Freezing one spin at a time: a lower bound for a 16-site piece of the square lattice in the attractive Hubbard model

The sites, with one orbital each, lie on a square grid:

         1
 2   3   4   5       6   7
 8   9      10  11  12  13
    14  15  16

The 18 nearest-neighbour bonds are 2–3–4–5, 6–7, 8–9, 10–11–12–13, 14–15–16, 1–4, 2–8, 3–9, 5–10, 6–12, 7–13, 9–14 and 10–16. The Hamiltonian is H = −t Σ hᵢⱼ + Σ εᵢnᵢ + U Σ nᵢ↑nᵢ↓, where hᵢⱼ = Σσ (c†ᵢσ cⱼσ + h.c.) hops along a bond. Here t = 1 and U = −4, so energies are in units of t. The site energy εᵢ is 3 on site 9, and 0 elsewhere.

We bound E₀, the lowest energy of this finite lattice model with 14 electrons, from below using only 16×16 matrices.

Bounds are rounded outwards (lower ones down, upper ones up), unless marked “about”. Gaps and percentages come from the printed numbers.

The one-electron levels are −2.275, −2.089, −1.752, −1.450, −1.044, −0.476, −0.084, 0 (twice), 0.429, 0.929, 1.048, 1.678, 1.942, 2.247 and 3.896, so 14 free electrons close a shell below a gap of 0.084. Minimizing the one-body part and the interaction separately gives about −46.34. From above, the best determinant found gives −35.026 and a matrix-product state of bond dimension 200 gives E₀ ≤ −36.594, a correlation energy of 1.568.

Every multiplet has a state with seven electrons of each spin. Write H = H↑ + H↓, where H↑ has the up spins' one-body terms and half of the interaction. The down electrons don't move in H↑ (a Falicov–Kimball model), so its minimum is found by freezing them on seven sites, lowering those by 2, and filling the lowest seven levels. H↓ has the same minimum. There are 11,440 patterns, in 8,437 symmetry classes, and all were bounded in interval arithmetic in 0.5 s. These are the lowest eight and the highest two. A bond is cut if just one of its ends holds a frozen electron.

frozen on | equivalent patterns | bonds cut | moving electrons there | energy ≥
{3, 4, 7, 8, 10, 12, 15} | 1 | 16 | 5.74 | −19.0060
{1, 3, 7, 8, 10, 12, 15} | 1 | 16 | 5.74 | −18.9973
{2, 4, 7, 10, 12, 14, 16} | 1 | 15 | 5.71 | −18.9530
{2, 4, 6, 11, 13, 14, 16} | 1 | 15 | 5.72 | −18.9386
{3, 4, 7, 8, 10, 12, 14} | 1 | 16 | 5.73 | −18.9212
{1, 3, 7, 8, 10, 12, 14} | 1 | 16 | 5.74 | −18.9071
{3, 5, 7, 8, 12, 14, 16} | 1 | 16 | 5.75 | −18.8882
{4, 7, 8, 10, 12, 14, 16} | 1 | 15 | 5.70 | −18.8700
{2, 6, 7, 8, 9, 11, 12} | 2 | 6 | 4.57 | −16.5681
{1, 2, 4, 6, 7, 8, 9} | 2 | 7 | 4.53 | −16.5149

With {3, 4, 7, 8, 10, 12, 15} frozen, the filled levels are −3.640, −3.420, −3.065, −2.709, −2.472, −2.115 and −1.585, and the next is −0.135. Before rounding, the filled levels add up to the table's first energy, so E₀ ≥ 2×(−19.0060) = −38.0120. That closes 85% of the distance from −46.34 to the upper bound and leaves 90% of the correlation energy.

Nothing yet makes the frozen and the moving electrons share one density, as the two spins do at Sᶻ = 0 in any multiplet. Adding Σ wᵢ(nᵢ↑ − nᵢ↓) to H↑ and subtracting it from H↓ leaves H unchanged, and keeps the halves mirror images. A moving electron now pays wᵢ and a frozen one −wᵢ. The table gives mean densities per spin and site for the pattern above, each rounded on its own, and tuned values of w, with w₁ = 0.

equivalent sites | frozen | moving | trial state | w
1 | 0 | 0.14 | 0.39 | 0
2 | 0 | 0.18 | 0.36 | −0.31
3 | 1 | 0.86 | 0.59 | −0.28
4 | 1 | 0.78 | 0.50 | −0.04
5 | 0 | 0.17 | 0.40 | 0.46
6, 13 | 0 | 0.13 | 0.26 | −0.09
7 | 1 | 0.84 | 0.61 | −0.23
8 | 1 | 0.89 | 0.64 | −0.28
9 | 0 | 0.05 | 0.04 | 0.75
10 | 1 | 0.78 | 0.53 | −0.08
11 | 0 | 0.16 | 0.38 | −0.26
12 | 1 | 0.80 | 0.58 | −0.32
14 | 0 | 0.13 | 0.57 | −0.34
15 | 1 | 0.79 | 0.44 | −0.38
16 | 0 | 0.16 | 0.45 | −0.36

lowest patterns now | bonds cut | filled levels' sum ≥ | Σw over the pattern | energy ≥
{3, 5, 7, 8, 12, 14, 16} | 16 | −20.2176 | −1.35 | −18.8676
{2, 4, 6, 11, 13, 14, 16} | 15 | −20.3574 | −1.49 | −18.8674
{2, 4, 5, 7, 12, 14, 16} | 14 | −20.0072 | −1.14 | −18.8672
{5, 6, 9, 11, 13, 14, 16} | 13 | −18.7971 | 0.07 | −18.8671
{1, 3, 7, 8, 10, 12, 15} | 16 | −20.4360 | −1.57 | −18.8660
{3, 5, 7, 8, 10, 12, 15} | 15 | −19.9749 | −1.11 | −18.8649

So E₀ ≥ 2×(−18.8676) = −37.7352, and the gap shrinks by 20%, to 73% of the correlation energy. For other U and electron numbers N the same steps give:

U | N | a lowest pattern at w = 0 | bonds cut | E₀ ≥ | with tuned w | E₀ ≤ (determinant)
0.5 | 14 | {1, 2, 3, 6, 8, 9, 13} | 7 | −17.299 | −16.949 | −16.725
2 | 14 | {1, 3, 6, 8, 9, 11, 13} | 11 | −14.798 | −13.986 | −12.428
4 | 14 | {1, 3, 5, 6, 8, 9, 13} | 11 | −12.661 | −11.424 | −8.561
8 | 14 | {1, 5, 8, 9, 11, 14, 16} | 10 | −10.429 | −8.749 | −5.520
16 | 14 | {1, 2, 4, 8, 9, 14, 15} | 5 | −8.860 | −6.968 | −4.165
−4 | 8 | {2, 4, 10, 12} | 11 | −23.779 | −23.214 | −21.347
−4 | 10 | {2, 4, 10, 12, 15} | 13 | −29.118 | −28.389 | −26.276
−4 | 12 | {2, 4, 7, 10, 12, 15} | 15 | −33.938 | −33.227 | −30.958
−4 | 16 | {1, 3, 5, 7, 8, 12, 14, 16} | 17 | −42.233 | −41.801 | −39.239
−4 | 18 | {1, 3, 5, 6, 8, 11, 13, 14, 16} | 18 | −46.549 | −45.472 | −43.572
−4 | 20 | {1, 3, 5, 6, 7, 8, 11, 13, 14, 16} | 16 | −49.730 | −48.705 | −46.890